Building the Kantorovich potential of four electrons on 11 sites of a square lattice

A finite lattice model has four electrons, at most two per site. The sites are A (3,0), B (1,1), C (2,1), D (3,1), E (0,2), F (2,2), G (3,2), H (0,3), J (1,3), K (2,3), L (1,4):

        A
    B C D
  E   F G
  H J K
    L

The Coulomb pair energy 60/r is rounded to w = 60, 42, 30, 27, 21, 20, 19, 17, 14, 13 at squared distances r² = 1, 2, 4, 5, 8, 9, 10, 13, 18, 20. A pair on one site has w = 120. The mean occupations are ρ = A 0.2, B 0.2, C 0.3, D 0.2, E 0.2, F 0.5, G 0.4, H 0.3, J 0.5, K 0.8, L 0.4. A plan is a mixture of configurations (lists of occupied sites) with these means, and V is the least mean repulsion of any plan. No quantum state with these occupations has less.

The pair energies are
    A   B   C   D   E   F   G   H   J   K   L
A 120  27  42  60  17  27  30  14  17  19  13
B     120  60  30  42  42  27  27  30  27  20
C         120  60  27  60  42  21  27  30  19
D             120  19  42  60  17  21  27  17
E                 120  30  20  60  42  27  27
F                     120  60  27  42  60  27
G                         120  19  27  42  21
H                             120  60  30  42
J                                 120  60  60
K                                     120  42
L                                         120

Given any potential u on the sites, call a configuration's repulsion minus its sum of u its net energy. If c is the lowest of the 880 net energies, averaging gives V ≥ c + Σ u_i ρ_i. Start from the Fermi–Amaldi potential, 3/4 of Σ_j w_ij ρ_j, rounded: u = A 87, B 110, C 129, D 115, E 107, F 164, G 134, H 118, J 159, K 171, L 125. The lowest is CGHK, with c = 184 − 129 − 134 − 118 − 171 = −368, so V ≥ −368 + 559.8 = 191.8.

If every lowest configuration has at most k electrons in a set S, but ρ(S) > k, raising u on S by δ gains δ(ρ(S) − k), until a fuller configuration ties. Each step scans many sets for an S with a large gain. It lists the configurations that are lowest, then one that ties with them soonest and its present net energy. A site written twice counts double, and is raised by 2δ.
1. S = BEFJL has ρ = 1.8 but gets none from CGHK. CGJK has 1 there, at 228 − 129 − 134 − 159 − 171 = −365, so δ = 3. Now u = (87, 113, 129, 115, 110, 167, 134, 118, 162, 171, 128), c = −368, V ≥ 197.2.
2. S = EFJL has ρ = 1.6 but gets at most 1 from CGHK, CGJK, DFHK. CEKL has 2 there, at 172 − 129 − 110 − 171 − 128 = −366, so δ = 2. Now u = (87, 113, 129, 115, 112, 169, 134, 118, 164, 171, 130), c = −370, V ≥ 198.4.
3. S = ABEFGHJL has ρ = 2.7 but gets 2 from CEKL, CGJK, DFHK, DFKL. AFKL has 3 there, at 188 − 87 − 169 − 171 − 130 = −369, so δ = 1. Now u = (88, 114, 129, 115, 113, 170, 135, 119, 165, 171, 131), c = −372, V ≥ 199.1.
4. S = AEHJ has ρ = 1.2 but gets at most 1 from AFKL, BGJK, BGKL, CEKL, CGJK, DFHK, DFJL, DFKL, EFKL. AFHK has 2 there, at 177 − 88 − 170 − 119 − 171 = −371, so δ = 1. Now u = (89, 114, 129, 115, 114, 170, 135, 120, 166, 171, 131), c = −373, V ≥ 199.3.
5. S = GHL has ρ = 1.1 but gets 1 from AFHK, AFKL, BGJK, CEKL, CGJK, DFHK, DFJL, EFKL. BGKL has 2 there, at 179 − 114 − 135 − 171 − 131 = −372, so δ = 1. Now u = (89, 114, 129, 115, 114, 170, 136, 121, 166, 171, 132), c = −374, V ≥ 199.4.
6. S = BCEFGHHJL has ρ = 3.1 but gets at most 3 from AFHK, AFKL, BGJK, BGKL, CEKL, CGJK, DFHK, DFJL, EFKL, EGKL. CGHK has 4 there, at 184 − 129 − 136 − 121 − 171 = −373, so δ = 1. Now u = (89, 115, 130, 115, 115, 171, 137, 123, 167, 171, 133), c = −377, V ≥ 199.5.

The lowest configurations can now be mixed into ρ, and such a plan attains the bound:
probability | configuration | repulsion | sum of u
0.2 | AFHK | 27 + 14 + 19 + 27 + 60 + 30 = 177 | 554
0.2 | BGJK | 27 + 30 + 27 + 27 + 42 + 60 = 213 | 590
0.2 | DFJL | 42 + 21 + 17 + 42 + 27 + 60 = 209 | 586
0.1 | CEKL | 27 + 30 + 19 + 27 + 27 + 42 = 172 | 549
0.1 | CGHK | 42 + 21 + 30 + 19 + 42 + 30 = 184 | 561
0.1 | CGJK | 42 + 27 + 30 + 27 + 42 + 60 = 228 | 605
0.1 | EFKL | 30 + 27 + 27 + 60 + 27 + 42 = 213 | 590
Hence V = 0.2·177 + 0.2·213 + 0.2·209 + 0.1·172 + 0.1·184 + 0.1·228 + 0.1·213 = 199.5, which is 173.51 below the mean field, ½Σ_ij w_ij ρ_i ρ_j = 373.01. Relative to that 173.51, the gap was 4.4% initially, 1.3% after step 1, 0.23% after step 3 and 0.058% after step 5.